57 electrons with spin and two valleys in a two-dimensional parabolic dot

N = 57 electrons with spin and two valleys have H = Σ½(pᵢ² + rᵢ²) + ΣV(rᵢⱼ) on ℝ², in oscillator units, with V = 0.5/r for each of 1596 pair distances r. E is the ground-state energy.

Bounds are rounded outwards (lower ones down, upper ones up), and the constants in the tangent bound in the safe direction. Gaps come from the printed numbers.

Filling shells gives 4 × 1 + 8 × 2 + 12 × 3 + 16 × 4 + 17 × 5 = 205 for V = 0, of which 204 is internal. Keeping fractions x of the internal kinetic energy and y of the trap leaves 204√(xy).

Tangent: convexity in r² gives 1/r ≥ 3/(2 × 3.5) − r²/(2 × 3.5³). Over 1596 pairs that uses 57 × 0.5/3.5³ ≤ 0.66473 of the trap, so E ≥ 1 + 204√0.33527 + 1197/3.5, at least 461.12.

Pairs: give them 0.1 of the kinetic energy and 0.7 of the trap, as 0.2p²/57 + 0.7r²/114 + 0.5/r each. Its levels are certified to be at least 0.2260 if even and 0.2263 if odd, and the Young diagram [4¹⁴,1] allows the most even pairs, (1596 − 294)/2 = 651. So E ≥ 1 + 204√(0.9 × 0.3) + 651 × 0.2260 + 945 × 0.2263 ≥ 467.98. Giving them everything, as Hall and Post do, yields 444.63.

Onsager: centre a countercharge 57 on the centre of mass, ρ = 0, with surface density ∝ √(4.5² − ρ²). In the plane its potential is at least 42.75π(1 − ρ²/40.5)/4.5, and its self-energy is 974.7π/4.5. Spreading each electron on a sphere of radius 4.5/√171 costs at most √171/4.5. As field energy is positive, ΣV + 0.73692 × ½Σρᵢ² ≥ 0.5 × (1020.703 − 165.638) up to rounding, so E ≥ 1 + 204√0.26308 + 427.533, at least 533.16.

From above, average the C(20, 17) determinants of least quanta at internal frequency Ω. By relative quanta q, with 1/r in units of √(πΩ/2):
q | pairs | ⟨1/r⟩ | product
0 | 224037/1216 | 1 | 184.241
1 | 232485/608 | 1/2 | 191.188
2 | 282015/1216 | 1/2 | 115.960
3 | 25185/76 | 3/8 | 124.268
4 | 190215/1216 | 3/8 | 58.660
5 | 109425/608 | 5/16 | 56.242
6 | 80577/1216 | 5/16 | 20.707
7 | 16065/304 | 35/128 | 14.450
8 | 3213/304 | 35/128 | 2.890
The sum is 768.606, so the energy is 1 + 102(Ω + 1/Ω) + 481.652√Ω, and Ω = 0.48 gives E ≤ 596.16.

Relative to the shift 596.16 − 205, the gaps are 35% for the tangent, 33% for pairs and 16% for Onsager, so 533.16 ≤ E ≤ 596.16.

For other N:
N | free | tangent point | tangent bound | radius | Onsager | Ω | upper
28 | 72 | 2.85 | 145.10 | 3.7 | 158.02 | 0.53 | 184.39
56 | 200 | 3.5 | 448.21 | 4.5 | 517.50 | 0.48 | 579.14
58 | 210 | 3.55 | 474.18 | 4.55 | 549.05 | 0.47 | 613.35
114 | 576 | 4.35 | 1430.38 | 5.55 | 1732.50 | 0.43 | 1878.09